Lattice gas on the close-packed bilayer, with a hard core, V₂ and V₃′

The infinite close-packed bilayer consists of the integer points (x, y, z) with z = 0 or 1 and x − y ≡ z mod 3, with metric R² = x² + xy + y² + 2z². Each site has an occupation n = 0 or 1, and H = Σ V nᵢnⱼ, counting each pair once, with couplings labelled by symmetry class. No two particles may form a pair of class 1 or 1′.

class | R² | example | pairs per site
1 | 3 | (0,0,0) to (1,1,0), Δz = 0 | 3
1′ | 3 | (0,0,0) to (1,0,1), Δz = ±1 | 3/2
2 | 6 | (0,0,0) to (0,2,1) | 3/2
3′ | 9 | (0,0,0) to (2,1,1), Δz = ±1 | 3

Bound the least energy per site E₀ at each density θ from 0 to close packing, for (V₂, V₃′) = (5, 1) and (12, −7).

With spatial averages θ = ⟨n⟩ and P = ⟨nᵢnⱼ⟩, the energy per site is E = (3/2)V₂P₂ + 3V₃′P₃′. An inequality that holds in every state of a small cluster can be averaged over all the cluster's symmetry images. That makes it a linear constraint on these moments in any configuration, periodic or not. Below, a, b, c, … are the values on a cluster's sites, in order, and brackets give the classes of their pairs. Coexisting domains of two structures attain the chord between their points (θ, E). Kanamori's method proves a chord to be E₀ by writing E minus the chord as a sum of nonnegative terms.

For (5, 1), E = (15/2)P₂ + 3P₃′. A search of periodic cells suggests these structures, with moments (θ, P₂, P₃′):
I: the empty lattice; (0, 0, 0); E = 0
II: particles only where 3x + z ≡ 0 mod 9 (6-site cell); (1/6, 0, 0); E = 0
III: particles only where y + 2z ≡ 0 mod 4 (8-site cell); (1/4, 1/6, 1/12); E = 3/2

Chord I–II is exact, as E = (15/2)P₂ + 3P₃′ ≥ 0.
On the 6-site cluster a (0,0,0), b (1,1,0), c (−1,2,0), d (1,0,1), e (2,1,1), f (0,2,1) [ab, ac, ad, bc, bd, be, bf, cf, de, df, ef excluded; af, cd in class 2; ae, ce in 3′], the integer N = a+b+c+d+e+f has ⟨N⟩ = 6θ and ⟨N²⟩ = 6θ + 4P₂ + 4P₃′, so (N−1)(N−2) ≥ 0 gives L₁ = 1 − 6θ + 2P₂ + 2P₃′ ≥ 0.
On the regular octahedron a (0,0,0), b (1,1,0), c (−1,2,0), d (1,0,1), e (−1,1,1), f (0,2,1) [ab, ac, ad, ae, bc, bd, bf, ce, cf, de, df, ef excluded; af, be, cd in 2], N = a+b+c+d+e+f has ⟨N⟩ = 6θ and ⟨N²⟩ = 6θ + 6P₂, so (N−1)(N−2) ≥ 0 gives L₂ = 1 − 6θ + 3P₂ ≥ 0.
Chord II–III is exact, as E − (18θ − 3) = (3/2)L₁ + (3/2)L₂ ≥ 0.
On (0,0,0), (2,1,1), (0,2,1) [bc excluded; ac in 2; ab in 3′], (b+c−a)(b+c−a−1) ≥ 0 gives L₃ = θ − P₂ − P₃′ ≥ 0.
Also 1/4 − θ = (1/4)L₁ + (1/2)L₃, so III is close-packed.

So at chemical potential μ the ground state has θ = 1/6 for 0 < μ < 18. A linear program at fixed θ also bounds E₀, starting from the range that the one-site moment leaves each term alone (Fréchet's inequalities). The table gives its bound at the θ of II and III as larger clusters are admitted, and the worst gap there, relative to |E| = 3/2 of III.

θ | 1/6 | 1/4 | gap
each term alone (Fréchet) | 0 | 0 | 100%
plus L on ≤ 3 sites | 0 | 0 | 100%
plus L on ≤ 6 sites | 0 | 3/2 | 0

For (12, −7), E = 18P₂ − 21P₃′. The candidates are:
I: θ = 0, E = 0
IV: particles only where 4x − y ≡ 0, 7 mod 18 (12-site cell); (1/6, 0, 1/12); E = −7/4
III: θ = 1/4, E = 5/4

On the tetrahedron a (2,−1,0), b (0,0,0), c (3,0,0), d (0,2,1) [ab, ac excluded; bd in 2; bc in a further class 3, with R² = 9; ad, cd in 3′], N = a+b+c−d has ⟨N⟩ = 2θ and ⟨N²⟩ = 4θ − 2P₂ − 4P₃′ + 2P₃, so N(N−1) ≥ 0 gives θ − P₂ − 2P₃′ + P₃ ≥ 0. On the tetrahedron a (0,0,0), b (0,3,0), c (1,0,1), d (−1,1,1) [ac, ad, cd excluded; ab in 3; bc, bd in 3′], N = a−b+c+d has ⟨N⟩ = 2θ and ⟨N²⟩ = 4θ − 4P₃′ − 2P₃, so N(N−1) ≥ 0 gives θ − 2P₃′ − P₃ ≥ 0. Adding these two cancels P₃ and leaves L₄ = 2θ − P₂ − 4P₃′ ≥ 0.
Chord I–IV is exact, as E + (21/2)θ = (21/4)L₄ + (93/4)P₂ ≥ 0.
Chord IV–III is exact, as E − (36θ − 31/4) = (31/4)L₂ + (21/4)L₄ ≥ 0.
So θ = 1/6 for −21/2 < μ < 36. At θ = 1/6 the linear program's bound, with Fréchet's inequalities always kept, drops from −7/4 to −7/2 without L₄. No other single L matters there.

The searches whose results were kept took 0.07 s, with candidate clusters and inequalities already listed.